The lowest P° level of three bosons on a centre of charge 7, from its neighbours in Z

Three identical spinless bosons of unit mass and charge −1 move around a fixed charge Z = 7. In the continuum and in atomic units, H = Σᵢ(pᵢ²/2 − 7/rᵢ) + Σᵢ<ⱼ 1/rᵢⱼ. The sector P° has L = 1 and odd parity, with multiplets at E₁ ≤ E₂ ≤ …. Separate calculations give lower bounds on E₁ for two other values of the attracting charge Z, and for each a trial state with kinetic energy at most T, ⟨Σ1/rᵢ⟩ at least A and repulsion at most B:
Z | E₁ ≥ | T | A | B
6 | −34.36971 | 34.36961 | 12.35933 | 5.41683
10 | −101.80027 | 101.80005 | 21.35660 | 9.96596
What do these prove about E₁ at Z = 7, with no new integrals?

Bounds are rounded outwards (lower ones down, upper ones up), with square roots rounded up and E₁/Z² down. Gaps come from the printed bounds.

E₁ is a minimum over states, so each row gives an upper bound T − 7A + B. Shrinking all lengths by s makes that s²T − s(7A − B), whose least value is −(7A − B)²/(4T).
From Z = 6: 7A − B = 81.09848, so E₁ ≤ −46.72887 as it stands, and E₁ ≤ −47.83996 at s ≈ 1.1798.
From Z = 10: 7A − B = 139.53024, so E₁ ≤ −37.73019 as it stands, and E₁ ≤ −47.81109 at s ≈ 0.6853.

Without repulsion the sector begins with 1s²2p at −55.125, so E₁ ≥ −(9/8)Z² ≥ −55.125. Gaps below are measured from −47.83996, relative to the 7.28504 between these two.

1. In lengths 1/Z, H/Z² has a unit attracting charge and a positive repulsion of strength 1/Z. So E₁/Z² can only rise as Z falls, and E₁ ≥ (7/10)² × (−101.80027) ≥ −49.88214, a gap of 28%.
2. A minimum of linear functions of Z is concave, and lies above its chords. As 7 = (3/4)·6 + (1/4)·10, E₁ ≥ (3/4)(−34.36971) + (1/4)(−101.80027) ≥ −51.22735, a gap of 46%. Even −(9/8)Z² alone would lose (9/8) × 1 × 3 = 3.38 to this chord, against the 3.39 lost here.
3. Likewise E₁/Z² is concave in 1/Z. As 1/7 = (9/14)/6 + (5/14)/10, E₁ ≥ 49[(9/14)(−0.95471417) + (5/14)(−1.01800270)] ≥ −47.88855, a gap of 0.67%.
4. By the dilation above, √(−E₁) is a maximum of the linear functions (ZA − B)/(2√T), so it's convex in Z. Then √(−E₁) ≤ (3/4) × 5.8625686 + (1/4) × 10.0896120, and E₁ ≥ −47.87713, a gap of 0.51%.
5. Its slope never exceeds the limit √(9/8), so Z = 6 alone gives √(−E₁) ≤ 5.8625686 + 1 × 1.0606602, and E₁ ≥ −47.93110, a gap of 1.3%.

Thus −47.87713 ≤ E₁ ≤ −47.83996, by step 4. Uncertified, an interpolation of separate variational energies at Z = 4, 6, 10 and 18 gives E₁ ≈ −47.85332, and step 4 with those energies as inputs gives −47.87699. So of the gap of 0.03717, about 0.01336 is in the borrowed trial state, 0.02367 in the chord and 0.00014 in the given lower bounds.